The spin of four strongly repelling electrons on a seven-site cluster with nine bonds

The seven sites have one orbital each, and the nine bonds are 1–2–3–4–5, 1–5, 1–7, 2–6, 2–7 and 4–6. The Hamiltonian is H = −t Σ hᵢⱼ + U Σ nᵢ↑nᵢ↓, where hᵢⱼ = Σσ (c†ᵢσ cⱼσ + h.c.) hops along a bond. Here t = 1, so energies are in units of t.

This finite Hubbard model holds four electrons, and E(S) is its lowest energy with total spin S. Which spin does the ground state have at large U, and from which U on can that be proved?

Each U that suffices for the proof is rounded up, as are bounds marked ≤. Ratios come from the printed numbers.

The one-electron levels are −2.70769, −1.28568, −0.74068, 0, 0.83440, 1.66092 and 2.23874. The fully polarized state fills the lowest four, for an energy of −4.7341 at any U. Let T be the hopping, P project on states with no doubly occupied site, and Q = 1 − P. At U = ∞ only PTP is left.

S | multiplets in P | in Q | lowest of T | lowest of PTP
0 | 70 | 126 | −7.9867 | −4.8464
1 | 105 | 105 | −7.4417 | −5.0317
2 | 35 | 0 | −4.7341 | −4.7341

The triplet wins at U = ∞, and since that state feels no repulsion, its energy E* ≈ −5.0317 is an upper bound at every U. For another spin, let γ be the height of PTP above E*, and κ the depth of T below E*, so that Q(H − E*)Q ≥ U − κ. With B = QTP, the Schur complement shows that this spin lies above E* once U > κ + ‖B(PTP − E*)⁻¹B†‖, and more crudely once U > κ + ‖B‖²/γ. For S = 0 the crude value is about 2.9550 + 19.08/0.1853. Keeping all of QHQ gives the exact U at which the spin passes E*. Each value is rounded up and verified (0.02 s in all), and covers every larger U. S = 2 has no states in Q, and stays above E*.

S | κ | γ | ‖B‖² | U that suffices: crude | with the resolvent | with all of QHQ
0 | 2.9550 | 0.1853 | 19.08 | 106 | 47.3 | 41.6

So the ground state is a triplet for every U ≥ 41.6. The crude test asks for 2.5 times that, and the resolvent for 1.14 times. The triplet's own energy is lower at finite U, and an upper bound found at one U holds for all smaller U. Using it in place of E* extends the proof a step at a time.

from U | E(1) ≤ | first other spin to reach it | proved down to U
41.6 | −5.1992 | 0 | 21.4
21.4 | −5.3530 | 0 | 14.5
14.5 | −5.4958 | 0 | 11
11 | −5.6270 | 0 | 8.91
8.91 | −5.7443 | 0 | 7.58
7.58 | −5.8435 | 0 | 6.7
6.7 | −5.9240 | 0 | 6.1
6.1 | −5.9873 | 0 | 5.68

Together these prove S = 1 for all U ≥ 5.68, where we stop. Uncertified values of E(S) − E*, for the spins that depend on U, are:

U | S = 0 | S = 1
1 | −2.367 | −2.016
2 | −1.912 | −1.701
5 | −1.074 | −1.094
10 | −0.520 | −0.647
20 | −0.189 | −0.343
50 | 0.031 | −0.140
100 | 0.107 | −0.070

Other electron numbers N < 7 go the same way.

N | E* | other S | κ | γ | ‖B‖² | U with the resolvent | with all of QHQ
2 | −4.5698 (S = 0) | 1 | −0.5764 | 0.5764 | 0.00 | 0 | 0
3 | −4.9799 (S = 1/2) | 3/2 | −0.2459 | 0.2459 | 0.00 | 0 | 0
5 | −4.3836 (S = 3/2) | 1/2 | 4.3438 | 0.0377 | 19.41 | 345 | 339
5 | the same | 5/2 | −0.4840 | 0.4840 | 0.00 | 0 | 0
6 | −2.6493 (S = 1) | 0 | 6.8188 | 0.0849 | 20.84 | 191 | 184
6 | the same | 2 | 3.9580 | 0.0613 | 12.14 | 168 | 163
6 | the same | 3 | −0.4106 | 0.4106 | 0.00 | 0 | 0